Three charges: a lower bound from the local energy, built term by term

Particles 1, 2 and 3 move with masses 1, 0.25 and 0.25 and charges −1, −3 and 4, and their centre of mass is at rest. The distances of 1 and 2 from 3 are a and b, and from each other u. Throughout, ∇² stands for Σ∇ᵢ²/mᵢ and ∇f·∇g for Σ∇ᵢf·∇ᵢg/mᵢ, summed over the moving particles. E is the ground-state energy. In units with ħ = 1, in which the Coulomb energy of unit charges at unit distance is 1,
  H = −∇²/2 + V, with V = −4/a − 12/b + 3/u.
A large variational calculation gives E ≈ −9.2066 (computed), and the continuum starts at −9. The task is to prove a lower bound without a basis set.

The configurations are |a − b| ≤ u ≤ a + b. The cosines of the triangle's angles at 1, 2 and 3 are c₁ = (a² + u² − b²)/(2au), c₂ = (b² + u² − a²)/(2bu) and c = (a² + b² − u²)/(2ab). The lowest state is unique and has no nodes, so it is a function of a, b and u. With Δ = ∇²,
  |∇a|² = 5, |∇b|² = 8, |∇u|² = 5, ∇a·∇b = 4c, ∇a·∇u = c₁, ∇b·∇u = 4c₂, Δa = 10/a, Δb = 16/b, Δu = 10/u.

The local energy of φ = exp(−S) is
  W = Hφ/φ = V + ΔS/2 − |∇S|²/2.
For any state ψ of this form, integration by parts gives ⟨ψ|H − W|ψ⟩ = ∫|∇ψ − ψ∇φ/φ|²/2 ≥ 0, so E ≥ inf W (Barta's inequality). Here S must be finite inside the region. It may have cusps, but no kink across a surface, which would add a delta function to W. W is concave in the coefficients of S, so optimizing them is a convex problem with one constraint for each configuration, and only a few constraints are active. Adding a multiple of f to S changes W at the rate Δf/2 − ∇S·∇f. It can raise the best bound by at most its coefficient times the sum of these rates, weighted by the active constraints' Lagrange multipliers. Limits are for ε → 0⁺. Where W diverges, the constraint is that its leading coefficient is not negative, and the rates are those of that coefficient. The rates use the printed coefficients. Multipliers and optimized values are only computed. The multipliers add up to 1, apart from those where W diverges, and negligible ones are left out. “Proved” means that W ≥ the bound, with its denominators cleared, was verified rigorously for all configurations by Bernstein subdivision. Proved bounds are rounded down, and the gaps and their percentages come from the bounds and E as printed.

Start with S = αa + βb + γu, for which
  W = (5α − 4)/a + 4(2β − 3)/b + (5γ + 3)/u − 5α²/2 − 4β² − 5γ²/2 − 4αβc − αγc₁ − 4βγc₂.
With γ = 0, β = 1.5 and α = 0.8, E ≥ −15.4 is proved, which leaves a gap of 6.2 to the computed E.
At the optimum, the active constraints are:
  (1) a = 2, b = 1/ε + 2, u = 1/ε (particle 2 far away, in line on the same side of 3): W → −5α²/2 − 4αβ + αγ − 4β² − 4βγ − 5γ²/2 + 5α/2 − 2, multiplier 0.5
  (2) a = 1/ε + 2, b = 2, u = 1/ε (particle 1 far away, in line on the same side of 3): W → −5α²/2 − 4αβ − αγ − 4β² + 4βγ − 5γ²/2 + 4β − 6, multiplier 0.5
  (3) a = ε, b = 2 + ε, u = 2 (particle 1 at 3, in line on the same side of 3): εW → 5α − 4, multiplier 1.7
  (4) a = 2 + ε, b = ε, u = 2 (particle 2 at 3, in line on the same side of 3): εW → 8β − 12, multiplier 1.7
Constraint (1) lies on a = ℓ, b = 1/ε + ℓ, u = 1/ε for some ℓ, where
  W → (5α − 4)/ℓ − 5(α + 0.8β − 0.2γ)²/2 − 12(β + γ)²/5.

Each new term comes from a scan of simple ones, with constants sized from the variational wave function. Every candidate in turn is added, with all the coefficients roughly optimized, and one is picked by how much of the gap it closes, with a penalty for a long Δf. The other candidates shown are sampled afterwards, favouring those that gain, but leaving out any that beat it or nearly tie. Pairs of the candidates shown are tried too, though some may be skipped. A pair is kept only if it looks clearly better than those tried that include the term picked and have no tiny coefficient. The search also tries dropping a term that it added earlier, or changing any constant in it. These tries are reported only when they are adopted.

Round 1. About 180 candidates are tried for a term δf, including these:
  f = b²/(10 + a + b + u), Δf = 48/(10 + a + b + u) − 10b²/(a(10 + a + b + u)²) − 10b²/(u(10 + a + b + u)²) − 16b(3 + c + c₂)/(10 + a + b + u)² + 4b²(9 + 4c + c₁ + 4c₂)/(10 + a + b + u)³.
  f = a²/(2 + b + u), Δf = 30/(2 + b + u) − 16a²/(b(2 + b + u)²) − 10a²/(u(2 + b + u)²) − 4a(4c + c₁)/(2 + b + u)² + 2a²(13 + 8c₂)/(2 + b + u)³.
  f = a²/(b + u), Δf = 30/(b + u) − 16a²/(b(b + u)²) − 10a²/(u(b + u)²) − 4a(4c + c₁)/(b + u)² + 2a²(13 + 8c₂)/(b + u)³.
  f = ln(20 + a + u), Δf = 10/(a(20 + a + u)) + 10/(u(20 + a + u)) − 2(5 + c₁)/(20 + a + u)².
  f = ln(3 + b), Δf = 16/(b(3 + b)) − 8/(3 + b)².
  f = u²/(a + b), Δf = 30/(a + b) − 10u²/(a(a + b)²) − 16u²/(b(a + b)²) − 4u(c₁ + 4c₂)/(a + b)² + 2u²(13 + 8c)/(a + b)³.
  f = ln(20 + a + b), Δf = 10/(a(20 + a + b)) + 16/(b(20 + a + b)) − (13 + 8c)/(20 + a + b)².
The rates are left out, because not all their weighted sums are reliable.
With all the coefficients optimized again:
  f | best δ | bound
  b²/(10 + a + b + u) | −1.3 | −12.9
  a²/(2 + b + u) | −0.38 | −14.4
  a²/(b + u) | −0.10 | −14.2
  ln(20 + a + u) | no gain (meaning under about 1% of what is left to gain)
  ln(3 + b) | 2.3 | −13.9
  u²/(a + b) | no gain
  ln(20 + a + b) | no gain
Keep b²/(10 + a + b + u), so that S = αa + βb + γu + δb²/(10 + a + b + u).
With δ = −1.3, γ = 0.8, β = 1.51 and α = 0.8, E ≥ −13 is proved, which leaves a gap of 3.8.
At the optimum, the active constraints are:
  (1) a = 1/ε² + 1/ε, b = 1/ε, u = 1/ε² (both far away, in line on the same side of 3): W → −5α²/2 − 4αβ − αγ − 4β² + 4βγ − 5γ²/2, multiplier 0.61
  (2) a = 13.57, b = 0.22, u = 13.45 (57° apart as seen from 3): multiplier 0.33
  (3) a = 0.24, b = 1.98, u = 1.74 (in line on the same side of 3): multiplier 0.06
  (4) a = ε², b = ε + ε², u = ε (both at 3, in line on the same side of 3): ε²W → 5α − 4, multiplier 1.7

Round 2. About 180 candidates are tried for a term ηf, including these:
  f = (b − u)²/(5 + b + u)², Δf = 32(b − u)/(b(5 + b + u)²) − 20(b − u)/(u(5 + b + u)²) + 2(13 − 8c₂)/(5 + b + u)² − 32(b − u)²/(b(5 + b + u)³) − 20(b − u)²/(u(5 + b + u)³) − 24(b − u)/(5 + b + u)³ + 6(13 + 8c₂)(b − u)²/(5 + b + u)⁴.
  f = ab/(2 + a + b)², Δf = 16a/(b(2 + a + b)²) + 10b/(a(2 + a + b)²) + 8c/(2 + a + b)² − 16a(4 + c)/(2 + a + b)³ − 8b(5 + 2c)/(2 + a + b)³ + 6ab(13 + 8c)/(2 + a + b)⁴.
  f = ln(1 + a), Δf = 10/(a(1 + a)) − 5/(1 + a)².
  f = (b − u)²/(20 + b + u)², Δf = 32(b − u)/(b(20 + b + u)²) − 20(b − u)/(u(20 + b + u)²) + 2(13 − 8c₂)/(20 + b + u)² − 32(b − u)²/(b(20 + b + u)³) − 20(b − u)²/(u(20 + b + u)³) − 24(b − u)/(20 + b + u)³ + 6(13 + 8c₂)(b − u)²/(20 + b + u)⁴.
  f = ab/(20 + a + b), Δf = 16a/(b(20 + a + b)) + 10b/(a(20 + a + b)) + 8c/(20 + a + b) − 8a(4 + c)/(20 + a + b)² − 4b(5 + 2c)/(20 + a + b)² + 2ab(13 + 8c)/(20 + a + b)³.
With all the coefficients optimized again:
  f | rates at (1), (2), (3), (4) | weighted sum | best η | bound
  (b − u)²/(5 + b + u)² | 0, −3.1, 0.022, 0 | −1.0 | −0.17 | −12.8
  ab/(2 + a + b)² | 0, 1.2, 1.0, 0 | 0.46 | 0.52 | −12.8
  ln(1 + a) | 0, −0.54, 8.7, 5 | 8.8 | 0.79 | −10.9
  (b − u)²/(20 + b + u)² | 0, −0.79, 0.0030, 0 | −0.26 | −0.37 | −12.8
  ab/(20 + a + b) | −12, 9.6, 1.2, 0 | −4.1 | −0.035 | −12.8
Keep ln(1 + a), so that S = αa + βb + γu + δb²/(10 + a + b + u) + η ln(1 + a).
With η = 0.8, δ = −2, γ = 0.4, β = 1.55 and α = 0.3, E ≥ −11.01 is proved, which leaves a gap of 1.8.
At the optimum, the active constraints are:
  (1) a = 2.3, b = 0.38, u = 2.08 (51° apart as seen from 3): multiplier 0.53
  (2) a = 0.36, b = 1.51, u = 1.15 (in line on the same side of 3): multiplier 0.32
  (3) a = 1/ε², b = 1/ε, u = 1/ε² + 1/ε (both far away, in line on opposite sides of 3): W → −5α²/2 + 4αβ − αγ − 4β² − 4βγ − 5γ²/2, multiplier 0.15

Round 3. Try other constants in the term b²/(10 + a + b + u), written as b²/(k + a + b + u):
  k = 2: −10.66
  k = 5: −10.80
  k = 30: −11.81
  k = 50: −12.43
Keep k = 2, so that S = αa + βb + γu + δb²/(2 + a + b + u) + η ln(1 + a).
With η = 0.5, δ = −1, γ = 0.32, β = 1.58 and α = 0.32, E ≥ −10.73 is proved, which leaves a gap of 1.5.
At the optimum, the active constraints are:
  (1) a = 2.04, b = 0.38, u = 1.8 (47° apart as seen from 3): multiplier 0.57
  (2) a = 0.32, b = 1.9, u = 1.58 (in line on the same side of 3): multiplier 0.22
  (3) a = 1/ε², b = 1/ε, u = 1/ε² + 1/ε (both far away, in line on opposite sides of 3): W → −5α²/2 + 4αβ − αγ − 4β² − 4βγ − 5γ²/2, multiplier 0.2
  (4) a = 1/ε² + 1/ε, b = 1/ε, u = 1/ε² (both far away, in line on the same side of 3): W → −5α²/2 − 4αβ − αγ − 4β² + 4βγ − 5γ²/2, multiplier 0.01

Round 4. About 180 candidates are tried for a term ζf, including these:
  f = a²/(b + u).
  f = (b − u)²/(1 + a), Δf = 32(b − u)/(b(1 + a)) − 20(b − u)/(u(1 + a)) + 2(13 − 8c₂)/(1 + a) − 10(b − u)²/(a(1 + a)²) + 4(b − u)(c₁ − 4c)/(1 + a)² + 10(b − u)²/(1 + a)³.
  f = ln(5 + (a − b)²), Δf = 20(a − b)/(a(5 + (a − b)²)) − 32(a − b)/(b(5 + (a − b)²)) + 2(13 − 8c)/(5 + (a − b)²) + 4(8c − 13)(a − b)²/(5 + (a − b)²)².
  f = bu/(3 + a + b + u), Δf = 10b/(u(3 + a + b + u)) + 16u/(b(3 + a + b + u)) + 8c₂/(3 + a + b + u) − 10bu/(a(3 + a + b + u)²) − 2b(10 + c₁ + 4c₂)/(3 + a + b + u)² − 8u(4 + c + c₂)/(3 + a + b + u)² + 4bu(9 + 4c + c₁ + 4c₂)/(3 + a + b + u)³.
  f = ln(30 + a² + u²), Δf = 4(450 + 9a² + b² + 9u²)/(30 + a² + u²)².
  f = u²/(a + b).
  f = (u − a)²/(3 + a + u), Δf = −20(u − a)/(a(3 + a + u)) + 20(u − a)/(u(3 + a + u)) + 4(5 − c₁)/(3 + a + u) − 10(u − a)²/(a(3 + a + u)²) − 10(u − a)²/(u(3 + a + u)²) + 4(5 + c₁)(u − a)²/(3 + a + u)³.
With all the coefficients optimized again:
  f | rates at (1), (2), (3), (4) | weighted sum | best ζ | bound
  a²/(b + u) | −17, 2.9, 30, −8.2 | −3.1 | −0.042 | −10.62
  (b − u)²/(1 + a) | 3.2, −1.5, 4.4, 42 | 2.8 | 0.12 | −10.43
  ln(5 + (a − b)²) | −5.3, −6.9, 0, 0 | −4.5 | −0.13 | −10.36
  bu/(3 + a + b + u) | 1.7, −2.5, −6.3, −6.3 | −0.90 | −0.54 | −10.46
  ln(30 + a² + u²) | 0.12, 0.22, 0, 0 | 0.12 | 0.93 | −10.61
  u²/(a + b) | 11, 2.4, −8.2, 30 | 5.5 | 0.11 | −10.21
  (u − a)²/(3 + a + u) | 0.59, −3.1, 0, 0 | −0.35 | no gain
Keep u²/(a + b), so that S = αa + βb + γu + δb²/(2 + a + b + u) + η ln(1 + a) + ζu²/(a + b).
With ζ = 0.1, η = 0.54, δ = −0.93, γ = 0.13, β = 1.623 and α = 0.37, E ≥ −10.26 is proved, which leaves a gap of 1.1.
The search went further, but those steps are left out, as each gained little or was not proved.

In all, S = 0.37a + 1.623b + 0.13u − 0.93b²/(2 + a + b + u) + 0.54 ln(1 + a) + 0.1u²/(a + b)
gives E ≥ −10.26. The gap is 17% of the first one, and 510% of the binding energy. Optimized, all the terms give −10.21, and leaving out one that was added earlier would give:
  without b²/(2 + a + b + u): −14.8
  without ln(1 + a): −12.9